An acceptor in a spherical valence band without spin–orbit coupling

The Luttinger parameters are γ₁ = 1 and γ₂ = γ₃ = −0.1. With spin-1 matrices J, in effective atomic units, H = 0.3p² + 0.3(p·J)² − 1/r. Enclose E, the lowest level with total angular momentum F = 1 and even parity, in the 3D continuum.

Bounds are rounded outwards (lower ones down, upper ones up), and each ε up to which W ≥ 0 is proved is rounded down. Gaps and percentages come from the printed numbers.

The bands' inverse masses are 1.2 and 0.6. The kinetic energy is ½p·Gp for a 9×9 matrix G, whose symmetric choice has eigenvalues 0, 0.9 (×5) and 1.5 (×3). The momenta commute, so 0.3iε_abc J_c can be added to G_ab for free, which makes them 0.6 (×6) and 1.8 (×3).

The kinetic energy is at least 0.3p², and the sector's lowest Coulomb level has n = 1, so E ≥ −1/(2·0.6·1²) ≥ −0.8334. From above, the trial function e^(−λr) with nℓ = 1s has ⟨H⟩ = 0.5λ² − λ, and λ = 1 gives E ≤ −0.5.

To prove E ≥ ε, show that H − ε has no negative eigenvalue. For a share t of the kinetic energy, write H − ε = [t(p² + λ²)/2 − 1/r] + W. The bracket is diagonal in the Sturmians, which are Coulomb functions with the common exponent λ and ⟨1/r⟩ = 1. Its entries are tλn − 1, with n = radial nodes + ℓ + 1, so only the first few are negative. W is a sum of squares ‖Xψ‖². Projecting each Xψ on a few Sturmians can only lower it, and leaves a finite matrix (Bazley–Fox).

Take t = 0.59, λ = 1.4 and ε = −0.5783, so that W = ½p·(G − 0.59)p + 0.0001. Drop the last term, which is positive. Let c₁ to c₁₀ be ψ's coefficients on (nℓ) = 1s, 2s, 3s, 3d, 4s, 4d, 5s, 5d, 6s, 6d. The bracket is nonnegative on all others, and on these it gives
  −0.174c₁² + 0.652c₂² + 1.478c₃² + 1.478c₄² + 2.304c₅² + 2.304c₆² + 3.13c₇² + 3.13c₈² + 3.956c₉² + 3.956c₁₀².
Projected on n ≤ 5, the term in p·(G − t)p adds
  0.2788(c₁ + (31√2/68)c₂ − (3√3/34)c₃ − 1.167c₄ − (4/17)c₅ − 0.6352c₆ − (5√5/34)c₇ − 0.4244c₈ − (5√6/68)c₉ − 0.2079c₁₀)²
  + 0.3925(c₂ + (25√6/93)c₃ + 0.1436c₄ − (8√2/31)c₅ − 0.9852c₆ − (5√10/31)c₇ − 0.6583c₈ − (5√3/31)c₉ − 0.3225c₁₀)²
  + 0.4629(c₃ + (4√5/41)c₄ + (3√3/10)c₅ + (6√30/205)c₆ − (√15/5)c₇ − (4√105/41)c₈ − (3√2/10)c₉ − 0.4898c₁₀)²
  + 0.03089(c₄ + 0.3759c₆ − 0.08653c₈ − 0.04239c₁₀)²
  + 0.4305(c₅ + (4√10/41)c₆ − (√6/3)c₉ − 0.9425c₁₀)²
  + 0.03356(c₆ + 0.3504c₈ − 0.1128c₁₀)²
  + 0.02731(c₈ + (√6/4)c₁₀)²
  + 0.01554(c₁₀)².
The sum has the diagonal 0.105, 1.16, 2.12, 1.92, 2.93, 2.89, 3.54, 3.84, 4.37, 4.53. Eliminating c₁₀ down to c₁ gives the pivots 4.53, 4.32, 3.80, 3.45, 2.86, 2.80, 1.90, 1.93, 1.01, 0.022. With no negative pivots, E ≥ −0.5783.

Now every square is projected on n ≤ N + 1. The upper bound is Rayleigh–Ritz's on n ≤ N, with its own λ, and both are checked in interval arithmetic.
N | functions | λ | t | lower | upper | gap/binding | seconds, given λ
1 | 1 | 1.4 | 0.59 | −0.586 | −0.500 | 0.16 | 0.1
2 | 2 | 1.4 | 0.58 | −0.570 | −0.500 | 0.13 | 0.2
3 | 4 | 1.4 | 0.57 | −0.5587 | −0.5466 | 0.022 | 0.2
5 | 8 | 1.4 | 0.56 | −0.5531 | −0.54914 | 0.0072 | 0.1
7 | 12 | 1.4 | 0.56 | −0.5513 | −0.54955 | 0.0032 | 0.2
10 | 18 | 1.4 | 0.56 | −0.55032 | −0.549650 | 0.0012 | 0.2
14 | 26 | 1.4 | 0.56 | −0.54995 | −0.549675 | 5.0e-4 | 0.2
20 | 38 | 1.4 | 0.56 | −0.549782 | −0.549680 | 1.9e-4 | 0.2
28 | 54 | 1.4 | 0.56 | −0.549722 | −0.5496817 | 7.3e-5 | 0.2
40 | 78 | 1.4 | 0.56 | −0.549697 | −0.5496819 | 2.7e-5 | 0.4
56 | 110 | 1.4 | 0.56 | −0.5496874 | −0.5496819 | 1.0e-5 | 0.5
80 | 158 | 1.4 | 0.56 | −0.5496839 | −0.5496819 | 3.6e-6 | 1
The binding energy obeys 0.5496819 ≤ −E ≤ 0.5496839, and relative gaps use its lower end. The earlier lower bounds fall short of the best upper one by 52% (heaviest mass) and 5.2% (the worked projection).

At N = 40 and λ = 1.4, a small t leaves more Sturmians with tλn < 1, and a large t makes W ≥ 0 fail sooner:
t | 1/(tλ) | W ≥ 0 is proved up to ε = | lower
0.06 | 11.9 | −0.0588 | −0.55022
0.1 | 7.14 | −0.0980 | −0.54993
0.3 | 2.38 | −0.2940 | −0.549734
0.56 | 1.28 | −0.5488 | −0.549697
0.57 | 1.25 | −0.5586 | −0.55861

The best Ritz function's moments (uncertified), with the first trial's in brackets, are ⟨1/r⟩ ≈ 1.10 (1.00), ⟨r⟩ ≈ 1.39 (1.50) and ⟨p²⟩ ≈ 1.35 (1.00). The weights of ℓ = 0 and 2 are 0.9497 and 0.0503.

Other levels, bounded the same way:
sector | level | lower | upper | level − E ≥ | ≤
F = 2, odd | 1 | −0.14828 | −0.14826 | 0.40140 | 0.40143
F = 3, even | 1 | −0.06905 | −0.06904 | 0.48063 | 0.48065

Varying a factor on γ₂ and γ₃:
factor | binding at least | at most
0.3 | 0.50346 | 0.50351
0.6 | 0.51515 | 0.51517
0.9 | 0.53838 | 0.53840
1 | 0.54968 | 0.54969